Bottom of the lowest band, from local energies, in a centred rectangular lattice with plane group cm

A particle in the infinite continuum has H = −∇² + V, where

V = −0.3 C₁ − 0.1 C₂ − 0.1 C₃
C₁ = cos x cos y
C₂ = cos x sin y
C₃ = sin 2y

The coordinates are the phases bᵢ·r of the conventional cell's reciprocal basis, so ∇² = ∂x² + 0.5∂y², with energies in units of ħ²b₁²/2m. Reciprocal vectors G = (h, j) have integer entries with h + j even, and |G|² = h² + 0.5j². Bound the least energy E₀, which is measured from V's mean.

Bounds are rounded outwards (lower ones down, upper ones up). Percentages come from the printed numbers.

Term by term V ≥ −(0.3×1 + 0.1×1 + 0.1×1) = −0.5, and subdividing the cell proves V ≥ v = −0.398. To improve on E₀ ≥ −0.398, write H = (∇ + ∇S)†·(∇ + ∇S) + ε, with S real and periodic. Here ε = V + ∇²S − |∇S|² is the local energy of exp(−S). The first term is nonnegative and annihilates exp(−S), so min ε ≤ E₀ ≤ max ε (Barta).

Build S from C₁, C₂ and C₃. Each symmetrized wave C below has −∇²C = tC, so its coefficient in ∇Cᵢ·∇Cⱼ is that in CᵢCⱼ times (tᵢ + tⱼ − t)/2.

wave | t | size at most
C₁ | 1.5 | 1
C₂ | 1.5 | 1
C₃ | 2 | 1
C₄ = cos 2y | 2 | 1
C₅ = cos 2x | 4 | 1
C₆ = cos x cos 3y | 5.5 | 1
C₇ = cos x sin 3y | 5.5 | 1
C₈ = cos 2x cos 2y | 6 | 1
C₉ = cos 2x sin 2y | 6 | 1
C₁₀ = cos 4y | 8 | 1

C₁² = 1/4 + (1/4) C₄ + (1/4) C₅ + (1/4) C₈, so |∇C₁|² = 3/8 + (1/8) C₄ − (1/8) C₅ − (3/8) C₈
C₁C₂ = (1/4) C₃ + (1/4) C₉, so ∇C₁·∇C₂ = (1/8) C₃ − (3/8) C₉
C₁C₃ = (1/2) C₂ + (1/2) C₇, so ∇C₁·∇C₃ = (1/2) C₂ − (1/2) C₇
C₂² = 1/4 − (1/4) C₄ + (1/4) C₅ − (1/4) C₈, so |∇C₂|² = 3/8 − (1/8) C₄ − (1/8) C₅ + (3/8) C₈
C₂C₃ = (1/2) C₁ − (1/2) C₆, so ∇C₂·∇C₃ = (1/2) C₁ + (1/2) C₆
C₃² = 1/2 − (1/2) C₁₀, so |∇C₃|² = 1 + C₁₀

For S = s₁C₁ + s₂C₂ + s₃C₃, ε has mean −0.375 s₁² − 0.375 s₂² − s₃², and its terms include C₁ times −0.3 − 1.5 s₁ − s₂s₃, C₂ times −0.1 − 1.5 s₂ − s₁s₃ and C₃ times −0.1 − 2 s₃ − 0.25 s₁s₂.

The coefficients −0.2, −1/15 and −0.05 would make ∇²S cancel V. Tuned for a term-by-term estimate, S = −0.2 C₁ − 0.074 C₂ − 0.052 C₃ gives
ε = −0.0197575 − 0.003848 C₁ + 0.0006 C₂ + 0.0003 C₃ − 0.0043155 C₄ + 0.0056845 C₅ − 0.003848 C₆ + 0.0104 C₇ + 0.0129465 C₈ + 0.0111 C₉ − 0.002704 C₁₀.
The waves add up to at most 0.05575 in size, so E₀ ≥ −0.0756.

Tuned for the true minimum, S = −0.19 C₁ − 0.066 C₂ − 0.052 C₃ gives
ε = −0.017875 − 0.018432 C₁ − 0.01088 C₂ + 0.000865 C₃ − 0.003968 C₄ + 0.005057 C₅ − 0.003432 C₆ + 0.00988 C₇ + 0.011904 C₈ + 0.009405 C₉ − 0.002704 C₁₀.
At (0, π/2), ε ≈ −0.0442, and subdivision proves −0.0454 ≤ ε ≤ 0.015 everywhere.

Since min ε is concave in S, it can be maximized numerically, and then proved by subdivision. The listed waves join S in order of their terms' sizes in the last ε above. The shortfall is measured from the upper end of −0.0199323 ≤ E₀ ≤ −0.0199322, which Ritz's method and a Schur complement give in 485 fully symmetric functions (the ground state is positive, so it has that symmetry).

waves in S | rounded coefficients of C₁, C₂, C₃ | E₀ ≥ | relative shortfall | time
C₁, C₂ and C₃ | −0.19, −0.066, −0.052 | −0.0453 | 127% | 42 ms
+ C₇, C₈ | −0.20, −0.071, −0.053 | −0.0312 | 57% | 25 ms
+ C₄, C₅, C₉ | −0.20, −0.073, −0.051 | −0.0240 | 20% | 33 ms
+ C₆, C₁₀ | −0.20, −0.074, −0.052 | −0.0213 | 6.9% | 45 ms
+ 10 more from the previous row's ε | −0.20, −0.073, −0.052 | −0.02008 | 0.74% | 75 ms
+ 20 more from the previous row's ε | −0.20, −0.073, −0.052 | −0.020020 | 0.44% | 0.3 s

Add one wave to C₁, C₂ and C₃ and optimize again, for six of the seven others. C₄ with a rounded coefficient of −0.0052 gives E₀ ≥ −0.0382 (removing 28% of the shortfall), C₅ with 0.0026 gives −0.0399 (21%), C₆ with −0.0021 gives −0.0435 (7.1%), C₈ with 0.0030 gives −0.0340 (45%) and C₉ with 0.0041 gives −0.0438 (5.9%). C₇ removes little or nothing.

Second-order perturbation theory gives −0.3²×(1/4)/1.5 − 0.1²×(1/4)/1.5 − 0.1²×(1/2)/2 ≈ −0.01917, which is provably too high, by about 3.8% of |E₀|.